Raising a lower bound with batches of operators: one C=S bond and one lone pair of the cation B[C+]=S

The cation CH₂BS⁺ (SMILES B[C+]=S). Bond lengths in Å: C–S 1.51. We keep 6 electrons in 5 delocalized RHF/cc-pVDZ orbitals, named by their main parts, and freeze the other 22. Filled in the mean field: 1 = σ(C–S) + sp(S), 2 = σ(C–S) − sp(S), 3 = π(C–S). Empty: 4 = π*(C–S), 5 = σ*(C–S).

Let a_p and b_p remove an up and a down electron from orbital p, and E_pq = a_p†a_q + b_p†b_q. Then H = Σ h_pq E_pq + ½ Σ (pq|rs) (E_pq E_rs − δ_qr E_ps) is defined by these rounded integrals, with h_pq = h_qp and (pq|rs) = (qp|rs) = (rs|pq). Any others are set to zero. That can drop small repulsion integrals. With that and the rounding, this H is only a model of the active space. Energies are in millihartree.
h11 = −3701, h22 = −3003, h33 = −2787, h44 = −2490, h55 = −2412, h12 = −140, h15 = 107, h25 = −145, h34 = 65
(11|11) = 618, (11|22) = 458, (11|33) = 473, (11|44) = 453, (11|55) = 554, (22|22) = 524, (22|33) = 389, (22|44) = 389, (22|55) = 451, (33|33) = 430, (33|44) = 427, (33|55) = 444, (44|44) = 463, (44|55) = 452, (55|55) = 541
(12|12) = 96, (13|13) = 76, (14|14) = 31, (15|15) = 91, (23|23) = 29, (24|24) = 44, (25|25) = 75, (34|34) = 123, (35|35) = 27, (45|45) = 34
(11|12) = 91, (11|15) = −14, (11|25) = 69, (11|34) = 9, (22|12) = −37, (22|15) = −10, (22|25) = −33, (22|34) = −60, (33|12) = 42, (33|15) = −8, (33|25) = 48, (33|34) = 14, (44|12) = 47, (44|15) = 28, (44|25) = 58, (44|34) = 56, (55|12) = 70, (55|15) = 15, (55|25) = 60, (55|34) = 25
(12|15) = 41, (12|25) = 69, (12|34) = 75, (13|14) = −9, (13|23) = −2, (13|24) = 45, (13|35) = −12, (13|45) = 42, (14|23) = 26, (14|24) = −10, (14|35) = 25, (14|45) = 6, (15|25) = 36, (15|34) = 72, (23|24) = −16, (23|35) = 14, (23|45) = 9, (24|45) = 22, (25|34) = 59

E₀ is the lowest energy of this finite-basis H for N↑ = 3 up and N↓ = 3 down electrons. Write u_p = a_p†a_p and d_p = b_p†b_p for the occupations. ⟨H⟩ is linear in the moments, the expectation values of normal-ordered products, which make up the reduced density matrices (RDMs). As H is real, we can take the state to be real, so that a product and its adjoint have the same moment. We also average every state over exchanging up and down, so that ⟨d1⟩ = ⟨u1⟩ and so on. Minimizing ⟨H⟩ over all values of the moments that meet a chosen set of necessary conditions is a semidefinite program, and gives a lower bound (the variational 2-RDM method, or bootstrap).

The N-representability conditions that we impose are:
- Sum rules: ⟨(N↑ − 3)X⟩ = ⟨(N↓ − 3)X⟩ = 0, where X is 1, a_p†a_q or b_p†b_q.
- Box bounds: a product of occupations has a moment between 0 and 1, and any other moment is within ±0.5.
- ⟨A†A⟩ ≥ 0 for each single operator A that is a product of one or two creators or annihilators.
- The square O†O has ⟨O†O⟩ ≥ 0 for every real combination O of the operators in a chosen basis, so that their moment matrix ⟨A†B⟩ is positive semidefinite. It has a block for each way of changing N↑ and N↓, up to exchanging them: a†a (with b†b and 1), a†b, aa, ba, a†a†, a†b†, a and a†. Complete blocks give the P (pair), Q (hole pair) and G (particle–hole) conditions.

This H is small enough to diagonalize, so we do that first. To make a trial state, we take the main kets of the exact lowest state, and optimize and round their amplitudes. This trial state, which we don't normalize, gives an upper bound. In its kets, pq creates the singlet pair a_p†b_q† + a_q†b_p†, and pp creates a_p†b_p†.
ψ = 500|11 22 33⟩ − 87|11 22 44⟩ − 19|11 25 34⟩ − 18|11 33 44⟩ − 18|11 33 55⟩ − 17|22 33 55⟩ + 11|13 22 45⟩ + 10|11 22 34⟩ − 9|11 22 55⟩ + 8|12 33 55⟩ − 8|15 22 34⟩ + 6|11 44 55⟩ − 5|22 33 44⟩ + 4|22 44 55⟩ − 3|12 44 55⟩ − 2|11 24 35⟩
Its energy is U ≈ −12579.316, and its correlation energy, counted from its first ket, is 47. The orbitals hold 1.99, 1.99, 1.93, 0.07 and 0.02 electrons. By the gap we mean U minus the lower bound, and by a gain or loss a rise or fall of the lower bound. We also solve with complete blocks beforehand, and use that bound and E₀ to judge our progress and decide when to stop.

We start from the 109 operators that come nearest to annihilating ψ, and add 8 by a quick search that, after each solve, takes the candidate with the highest estimated gain per operator. That gives this basis:
Block a†a: all but the constant, u1, u2, u3, a4†a1, a4†a2, a5†a3, d1, d2, d3, b4†b1, b4†b2, b5†b1, b5†b2 and b5†b3
Block a†b: all but a4†b1, a4†b2, a5†b1, a5†b2 and a5†b3
Block aa: all but a2a1, a3a1 and a3a2
Block ba: all but b2a1, b3a1, b1a2, b2a2, b3a2, b1a3 and b2a3
Block a†a†: all but a4†a5†
Block a†b†: all but a4†b5†, a5†b4† and a5†b5†
Block a: a4, a5
Block a†: a1†, a2†, a3†
The bound is then −12593.04.

For a large molecule, one solve for each operator is too slow, so here we add batches of up to 6. A candidate is an operator or small group that would give its block a negative eigenvalue at the minimizer, and its square is that of the lowest eigenvector. In each round we shortlist up to 80 candidates, by cheap estimates that use ψ. Choices are made before rounding, and ties or very near ties are broken arbitrarily. Gains, losses and computed bounds follow from the rounded gaps, so a very small gain or loss shows as zero. Moments, matrix entries, weights and other diagnostics are each rounded from unrounded values, so they can disagree in the last digits, or show as zero when small. Numbers are computed in floating point unless they are called proved. Proved bounds are rounded outwards, and the windows between them come from the printed numbers, as do percentages. By the minimizer we mean the optimal moments, taken near their analytic centre if they aren't unique.

If a square averages to −v at the minimizer, forcing it up to zero should raise the bound by about kv²/2, where k is its stiffness. A new operator often gains more than that, since it allows other squares too. One extra solve gives the stiffness of every square: 1/k = gᵀ(∇²Φ)⁻¹g, where g is the gradient of that average with respect to the independent moments, and Φ = −μ Σ log det is the interior-point solver's barrier, summed over the blocks and scalar inequalities, at the central path's point with μ = gap/200.

Candidates can overlap, if they push the minimizer the same way. With C_ij = g_iᵀ(∇²Φ)⁻¹g_j, the overlap of two is C_ij/√(C_ii C_jj), and a batch's joint estimate is the maximum of w·v − wᵀCw/2 over weights w ≥ 0. We fill batches in several ways: by violation per operator, by estimate per operator, by whatever adds most to the joint estimate per operator, and by estimate within each of the two most promising blocks, if that gives a full batch that is new. We then solve again for each batch and keep the best. The gains of single candidates and pairs are shown only for comparison, and the pairs are mostly those with the lowest and highest overlaps.

The dual solution is a certificate: it writes ⟨H⟩ as the bound plus nonnegative terms, such as weighted squares. A term's slack is its value in ψ, so the slacks add up to the gap and show where the bound, or ψ, falls short. In a tight certificate, an operator's square can therefore have a large weight only if the operator nearly annihilates ψ. A certificate's split into squares isn't unique, so squares that we quote in different places can come from different splits.

Round 1. The gap is 13.72.
Slack in each block or other part of the certificate, leaving out any that rounds to zero: a†a 6.3, a†b 2.7, ba 1.0, a†a† 1.0, a†b† 2.7.
Terms with most slack, taking at most one from each block: the square of b2†b5 + 0.74 b1†b5 + 0.36 b3†b4 + 0.28 a3†a4 + … with weight 614 has 3.3; the square of a1†b5 + 0.3 a3†b4 − 0.17 a3†b3 − 0.13 a4†b3 + … with weight 372 has 1.6.
The off-diagonal moments that lower the minimizer's energy most, relative to ψ, are ⟨a2†b2†b5a5⟩ = −0.08 (−0.04 in ψ; coefficient 150 in ⟨H⟩, counting every term with this moment), ⟨a1†b1†b5a5⟩ = −0.066 (−0.034 in ψ; coefficient 182 in ⟨H⟩), ⟨a1†b3†b5a4⟩ = −0.07 (−0.02 in ψ; coefficient 100 in ⟨H⟩) and ⟨a2†b2†b4a4⟩ = −0.08 (−0.03 in ψ; coefficient 88 in ⟨H⟩).
The candidates in any of the batches:
add | lowest eigenvector of the enlarged matrix | eigenvalue −v | eigenvector's square in ψ | k | kv²/2 | gain
a4†a1 | 0.9 b3†b5 − 0.4 a3†a5 + 0.09 a4†a5 + 0.08 a4†a1 + … | −0.0059 | 0.0047 | 49000 | 0.85 | 1.46
a4†a2 | 0.7 b2†b4 − 0.5 a3†a5 + 0.4 b3†b5 + 0.1 a4†a2 + … | −0.0077 | 0.0046 | 25000 | 0.74 | 1.60
a5†a3 | 0.7 b3†b5 + 0.6 b1†b4 − 0.3 a2†a4 + 0.1 a5†a3 + … | −0.0090 | 0.0073 | 22000 | 0.89 | 1.76
b5†b1 | 0.5 a1†a5 + 0.5 a3†a4 + 0.4 b3†b4 + 0.07 b5†b1 + … | −0.0022 | 0.0038 | 190000 | 0.46 | 1.01
b5†b2 | 0.5 b3†b4 + 0.5 a3†a4 + 0.5 a2†a5 + 0.08 b5†b2 + … | −0.0037 | 0.0041 | 120000 | 0.82 | 1.61
b5†b3 | 0.7 a3†a5 + 0.6 a1†a4 − 0.3 b2†b4 + 0.1 b5†b3 + … | −0.0090 | 0.0073 | 22000 | 0.89 | 1.76
a5†b1 | 0.8 a1†b5 + 0.6 a3†b4 − 0.1 a4†b3 − 0.09 a5†b1 + … | −0.0086 | 0.0039 | 80000 | 3.0 | 2.51
b2a2 | 0.7 b5a5 + 0.7 b4a4 + 0.1 b3a3 + 0.1 b2a2 + … | −0.013 | 0.0052 | 26000 | 2.2 | 2.46
a4†a5† | 0.9 a2†a3† + 0.5 a1†a3† − 0.08 a2†a4† − 0.06 a4†a5† + … | −0.0027 | 0.00061 | 110000 | 0.40 | 0.74
a5†b5† | 0.6 a2†b2† + 0.5 a1†b1† + 0.5 a3†b3† + 0.1 a5†b5† + … | −0.014 | 0.0049 | 26000 | 2.5 | 4.22
Some pairs of them:
one | other | overlap | gain from both
a5†a3 | b5†b3 | 1.00 | 2.02
a5†a3 | b2a2 | 0.14 | 3.34
b5†b3 | a5†b5† | 0.61 | 5.29
b2a2 | a4†a5† | −0.09 | 3.42
The batches:
filled by | candidates | sum of estimates | joint estimate | gain
most violated | a5†b5†; b2a2; a5†a3; b5†b3; a5†b1; a4†a2 | 10.22 | 4.9 | 8.01
highest estimates | a5†b1; a5†b5†; b2a2; a5†a3; b5†b3; a4†a1 | 10.33 | 4.9 | 7.51
best joint estimate | a5†b1; b2a2; a5†b5†; b5†b2; a4†a5†; b5†b1 | 9.38 | 5.6 | 9.04
We keep b5†b1, b5†b2, a5†b1, b2a2, a4†a5† and a5†b5†.

Round 2. The gap is 4.68.
Slack by part: a†a 1.72, a†b 0.74, ba 0.20, a†a† 0.43, a†b† 1.59.
The candidates in any of the batches:
add | eigenvector | −v | in ψ | k | kv²/2 | gain
1 | 0.7 a3†a4 + 0.7 b3†b4 + 0.1 a4†a3 − 0.08 + … | −0.0056 | 0.0034 | 35000 | 0.55 | 0.72
u1 | 0.7 b3†b4 + 0.7 a3†a4 + 0.1 a4†a3 − 0.08 u1 + … | −0.0055 | 0.0034 | 35000 | 0.53 | 0.72
u2 | 0.7 b3†b4 + 0.7 a3†a4 + 0.1 a4†a3 − 0.08 u2 + … | −0.0056 | 0.0034 | 34000 | 0.53 | 0.73
u3 | 0.7 b3†b4 + 0.7 a3†a4 + 0.1 b4†b3 − 0.08 u3 + … | −0.0056 | 0.0034 | 34000 | 0.53 | 0.72
a4†a1 | 0.6 b3†b5 + 0.5 b4†b5 + 0.3 a4†a5 + 0.03 a4†a1 + … | −0.00068 | 0.0010 | 340000 | 0.08 | 0.15
a5†a3 | 0.6 b1†b4 − 0.4 b1†b3 − 0.4 a1†a3 + 0.05 a5†a3 + … | −0.0012 | 0.0010 | 170000 | 0.12 | 0.21
d1 | 0.7 a3†a4 + 0.7 b3†b4 + 0.1 a4†a3 − 0.08 d1 + … | −0.0055 | 0.0034 | 35000 | 0.53 | 0.72
d2 | 0.7 a3†a4 + 0.7 b3†b4 + 0.1 b4†b3 − 0.08 d2 + … | −0.0056 | 0.0034 | 34000 | 0.53 | 0.73
d3 | 0.7 a3†a4 + 0.7 b3†b4 + 0.1 a4†a3 − 0.08 d3 + … | −0.0056 | 0.0034 | 34000 | 0.53 | 0.72
a4†b1 | 0.9 a3†b5 − 0.5 a2†b4 + 0.1 a1†b3 − 0.04 a4†b1 + … | −0.0012 | 0.00068 | 95000 | 0.07 | 0.10
a5†b2 | 0.7 a2†b5 + 0.6 a3†b4 + 0.4 a1†b5 − 0.05 a5†b2 + … | −0.0016 | 0.00059 | 74000 | 0.09 | 0.16
a5†b3 | 0.8 a1†b4 + 0.5 a2†b4 − 0.3 a3†b5 − 0.06 a5†b3 + … | −0.0022 | 0.00045 | 88000 | 0.21 | 0.26
Some pairs of them:
one | other | overlap | gain from both
u2 | d2 | 1.00 | 0.82
u3 | d3 | 1.00 | 0.76
a4†a1 | d2 | −0.28 | 1.05
a4†b1 | a5†b3 | 0.46 | 0.29
The batches:
filled by | candidates | sum of estimates | joint estimate | gain
most violated | u2; d2; u3; d3; 1; u1 | 3.20 | 0.54 | 1.16
highest estimates | u2; d2; 1; u1; d1; u3 | 3.20 | 0.54 | 1.16
best joint estimate | u2; a4†a1; a5†b3; a5†b2; a4†b1; a5†a3 | 1.10 | 1.0 | 1.50
We keep u2, a4†a1, a5†a3, a4†b1, a5†b2 and a5†b3.

Round 3. The gap is 3.18.
Off the diagonal, the energy is lowered most by ⟨a1†a5⟩ = −0.008 (−0.001 in ψ; coefficient 428 in ⟨H⟩), ⟨a1†b3†b4a5⟩ = −0.043 (−0.037 in ψ; coefficient 288 in ⟨H⟩) and ⟨a2†b2†b5a5⟩ = −0.048 (−0.036 in ψ; coefficient 150 in ⟨H⟩).
The candidates in any of the batches:
add | eigenvector | −v | in ψ | k | kv²/2 | gain
1 | 0.7 a1†a5 − 0.4 u2 + 0.3 b1†b5 + 0.4 + … | −0.00068 | 0.00053 | 620000 | 0.14 | 0.17
u1 | 0.6 a1†a5 − 0.3 u2 + 0.3 u1 + 0.3 a3†a4 + … | −0.00068 | 0.00071 | 480000 | 0.11 | 0.18
u3 | 0.7 a1†a5 + 0.3 b1†b5 + 0.3 u3 − 0.3 u2 + … | −0.0011 | 0.0011 | 190000 | 0.11 | 0.16
a4†a2 | 0.5 a3†a5 − 0.5 b2†b4 − 0.4 a4†a5 − 0.05 a4†a2 + … | −0.0011 | 0.00092 | 210000 | 0.13 | 0.20
d1 | 0.6 a1†a5 + 0.4 a1†a2 + 0.4 a3†a4 + 0.3 d1 + … | −0.00057 | 0.00065 | 540000 | 0.09 | 0.18
d2 | 0.5 u2 − 0.5 d2 − 0.4 a1†a5 + 0.4 b1†b5 + … | −0.00081 | 0.00024 | 180000 | 0.06 | 0.07
d3 | 0.6 a1†a5 + 0.5 b1†b5 + 0.3 d3 − 0.3 u2 + … | −0.0010 | 0.0010 | 160000 | 0.08 | 0.13
b4†b2 | 0.7 b3†b5 − 0.6 a2†a4 − 0.3 b4†b5 − 0.05 b4†b2 + … | −0.0016 | 0.00063 | 140000 | 0.18 | 0.23
a4†b2 | 0.7 a3†b5 + 0.5 a2†b4 − 0.3 a4†b5 − 0.06 a4†b2 + … | −0.00069 | 0.00042 | 72000 | 0.02 | 0.03
b2a1 | 0.9 b5a5 + 0.4 b4a4 + 0.1 b2a5 + 0.012 b2a1 + … | −0.00014 | 0.00061 | 1100000 | 0.01 | 0.03
a4†b5†, a5†b4† | 0.6 a1†b3† + 0.6 a3†b1† + 0.2 a1†b4† + 0.2 a4†b1† + … | −0.0012 | 0.00031 | 72000 | 0.05 | 0.12
Some pairs of them:
one | other | overlap | gain from both
u1 | d1 | 0.95 | 0.20
u3 | d3 | 0.95 | 0.17
d2 | a4†b5†, a5†b4† | −0.17 | 0.21
The batches:
filled by | candidates | sum of estimates | joint estimate | gain
most violated | b4†b2; a4†a2; u3; d3; d2; a4†b2 | 0.58 | 0.31 | 0.50
highest estimates | b4†b2; 1; a4†a2; u1; u3; d1 | 0.76 | 0.34 | 0.59
best joint estimate | b4†b2; 1; b2a1; a4†b5†, a5†b4†; d2 | 0.44 | 0.39 | 0.52
We keep the constant, u1, u3, a4†a2, d1 and b4†b2. To see why u3 and d1 go together, note that u3|11 22 33⟩ = d1|11 22 33⟩. So this ket of ψ is annihilated by u3 − d1. Its square averages to 0.034 in ψ, against 1.0 for u3 alone. The new certificate has d1 in the square of d1 + 0.74 b1†b2 + 0.6 d5 − 0.58 u3 + …, with weight 76.

With 18 operators added, the bound is −12581.909 and the gap is 2.593. We stop here, because little is left to gain in this way.

To judge what completing one block would gain, we can add up kv²/2 over the negative eigenvectors that it would have at the last minimizer:
block | lowest eigenvalue | Σ kv²/2 | gain
a†a | −0.00067 | 0.048 | 0.086
a†b | −0.000070 | 0.002 | 0.003
aa | 0.0007 | 0 | 0.000
ba | −0.00033 | 0.028 | 0.042
a†b† | −0.00026 | 0.005 | 0.010
Completing every block, which gives all of P, Q and G, would leave a gap of 2.446. Adding the T1 and T2 conditions as well, ⟨O†O + OO†⟩ ≥ 0 for every cubic O, would leave 0.341.

The sum-of-squares certificate for the conditions that we chose, rounded to rational numbers and verified in exact arithmetic, proves E₀ ≥ −12581.910. These are some of its main squares:
weight | operator | slack
462 | b1†b5 + 0.55 b2†b5 + 0.46 a1†a5 + 0.43 + … | 0.31
339 | a1†a5 + 0.3 a3†a4 + 0.28 a2†a5 + 0.42 + … | 0.15
311 | a1†b5 + 0.39 a3†b4 − 0.23 a5†b5 − 0.14 a1†b2 + … | 0.08
159 | a2†a5 + 0.79 b2†b5 + 0.29 b3†b4 + 0.28 a3†a4 + … | 0.11
119 | b3†b4 + a3†a4 − 0.19 u2 − 0.19 u3 + … | 0.25
109 | b5a5 + 0.76 b4a4 + 0.15 b3a3 + 0.08 b2a2 + … | 0.11
Since b1†b5 puts an electron into the nearly full σ(C–S) + sp(S), it nearly annihilates ψ, and its square averages to only 0.0031 there.
Since a1†a5 puts an electron into the nearly full σ(C–S) + sp(S), it nearly annihilates ψ, and its square averages to only 0.0031 there.
Note that b5a5|11 33 55⟩ = b2a2|11 22 33⟩. These kets have amplitudes −18 and 500 in ψ, so they cancel in b5a5 + 0.036 b2a2. Its square averages to 0.0021 in ψ, against 0.0034 for b5a5 alone.

With the trial state, we have proved −12581.910 ≤ E₀ ≤ −12579.316, a window of 2.594, or 5.5% of ψ's correlation energy. Our earlier diagonalization gave E₀ ≈ −12579.642, so the lower bound is off by 2.268 and the upper by 0.326.